The Neumann gap of a polyomino of 22 squares

· · · · · · A B C ·
· · · · D E F G H I
· J K · L M · · · ·
· N O P Q · · · · ·
R S T U V · · · · ·

With ∂ψ/∂n = 0 on the boundary of these 22 unit squares, the continuum −∇² has λ₁ = 0. Bound λ₂. Refine the bounds with high-order elements.

Bounds are rounded outwards (lower ones down, upper ones up). Widths come from the printed bounds.

Let m be the mean of ψ on a square. Over adjacent pairs, Σ(m − m′)² ≤ ∫|∇ψ|², and the variance within the squares is at most ∫|∇ψ|²/π². Adding the variances between and within them gives 1/λ₂ ≤ 1/a + 1/π², where a is the gap of the squares' graph Laplacian.

Dropping BG, CH, EM, JN, ST, TU and UV leaves a tree. Join every pair of squares by its path. By Cauchy–Schwarz, 22/a is at most the largest total length of the paths through one link.

link | smaller side | sizes | each side's summed distances to it | total length
LQ | ABCDEFGHILM | 11, 11 | 37, 28 | 11×11 + 11×37 + 11×28 = 836
DL | ABCDEFGHI | 9, 13 | 27, 40 | 9×13 + 13×27 + 9×40 = 828
DE | ABCEFGHI | 8, 14 | 19, 53 | 8×14 + 14×19 + 8×53 = 802
PQ | JKNOPRSTU | 9, 13 | 18, 49 | 9×13 + 13×18 + 9×49 = 792
EF | ABCFGHI | 7, 15 | 12, 67 | 7×15 + 15×12 + 7×67 = 754
OP | JKNORST | 7, 15 | 10, 63 | 7×15 + 15×10 + 7×63 = 696
AF | ABC | 3, 19 | 3, 88 | 3×19 + 19×3 + 3×88 = 378
FG | GHI | 3, 19 | 3, 88 | 3×19 + 19×3 + 3×88 = 378
NO | NRS | 3, 19 | 3, 82 | 3×19 + 19×3 + 3×82 = 360
AB | BC | 2, 20 | 1, 107 | 2×20 + 20×1 + 2×107 = 274
GH | HI | 2, 20 | 1, 107 | 2×20 + 20×1 + 2×107 = 274
NS | RS | 2, 20 | 1, 101 | 2×20 + 20×1 + 2×101 = 262
KO | JK | 2, 20 | 1, 85 | 2×20 + 20×1 + 2×85 = 230
BC | C | 1, 21 | 0, 127 | 21 + 127 = 148
HI | I | 1, 21 | 0, 127 | 21 + 127 = 148
RS | R | 1, 21 | 0, 121 | 21 + 121 = 142
JK | J | 1, 21 | 0, 105 | 21 + 105 = 126
OT | T | 1, 21 | 0, 87 | 21 + 87 = 108
PU | U | 1, 21 | 0, 79 | 21 + 79 = 100
LM | M | 1, 21 | 0, 75 | 21 + 75 = 96
QV | V | 1, 21 | 0, 75 | 21 + 75 = 96

So a ≥ 1/38 and λ₂ ≥ 0.0262. The full Laplacian has the diagonal (2, 3, 2, 2, 3, 3, 3, 3, 1, 2, 2, 3, 2, 3, 4, 3, 3, 1, 3, 3, 3, 2). With 0.0511 taken off it, the pivots are 1.95, 2.44, 1.54, 1.95, 2.44, 1.89, 1.58, 1.12, 0.056, 1.95, 1.44, 2.01, −1.36, 2.25, 2.43, 2.54, 2.67, 0.949, 1.27, 1.15, 1.02, 0.0018. Only M's is negative, so a > 0.0511 and λ₂ ≥ 0.0508. From above, try a bilinear ψ with these corner values:

  ·   ·   ·   ·   ·   ·  18  19  21  22   ·
  ·   ·   ·   ·   5   7  14  18  21  23  24
  · −18 −17 −17   3   5   9  17  21  23  24
  · −18 −17 −15  −6   0   5   ·   ·   ·   ·
−19 −18 −17 −14 −10  −8   ·   ·   ·   ·   ·
−19 −18 −17 −14 −11 −10   ·   ·   ·   ·   ·

Summed from A to V, ∫|∇ψ|² = (84 + 40 + 16 + 48 + 264 + 286 + 76 + 24 + 6 + 6 + 16 + 406 + 244 + 6 + 40 + 292 + 328 + 6 + 6 + 54 + 76 + 28)/6 = 392, ∫ψ² = (10752 + 14062 + 17038 + 924 + 2886 + 7708 + 13378 + 17436 + 19884 + 11028 + 9808 + 208 + 934 + 11028 + 8950 + 4696 + 1456 + 12324 + 11028 + 8676 + 5440 + 3436)/36 = 16090/3 and ∫ψ = −1. Without its mean, ψ gives λ₂ ≤ 0.0731. On triangles of diameter h, Crouzeix–Raviart elements with Liu's correction, and conforming linear ones, give these lower and upper bounds:

h | edges | lower | upper | width/upper | time
1 | 148 | 0.0574 | 0.0738 | 22% | 7 ms
1/2 | 560 | 0.0613 | 0.0679 | 9.7% | 20 ms
1/4 | 2176 | 0.0631 | 0.0657 | 4.0% | 30 ms
1/8 | 8576 | 0.0638 | 0.0649 | 1.7% | 0.3 s (also bounding λ₃ to λ₆)

The finest mesh also proves λ₃ ≥ ρ = 0.318. For a normalized trial state u of energy Λ < ρ and a field σ with div σ = −Λu and σ·n = 0 on the walls, let η² = ∫|σ − ∇u|². Lehmann–Goerisch gives 1/λ₂ ≤ 1/Λ + ρη²/(Λ²(ρ − Λ)).

degree | triangles | η² | lower | upper Λ | width/upper | time
2 | 88 | 0.0020 | 0.0633 | 0.0658 | 3.8% | 10 ms
3 | 256, graded | 2.6×10⁻⁵ | 0.064333 | 0.064366 | 0.051% | 30 ms
4 | 424, graded | 7.1×10⁻⁷ | 0.06434680 | 0.06434770 | 0.0014% | 70 ms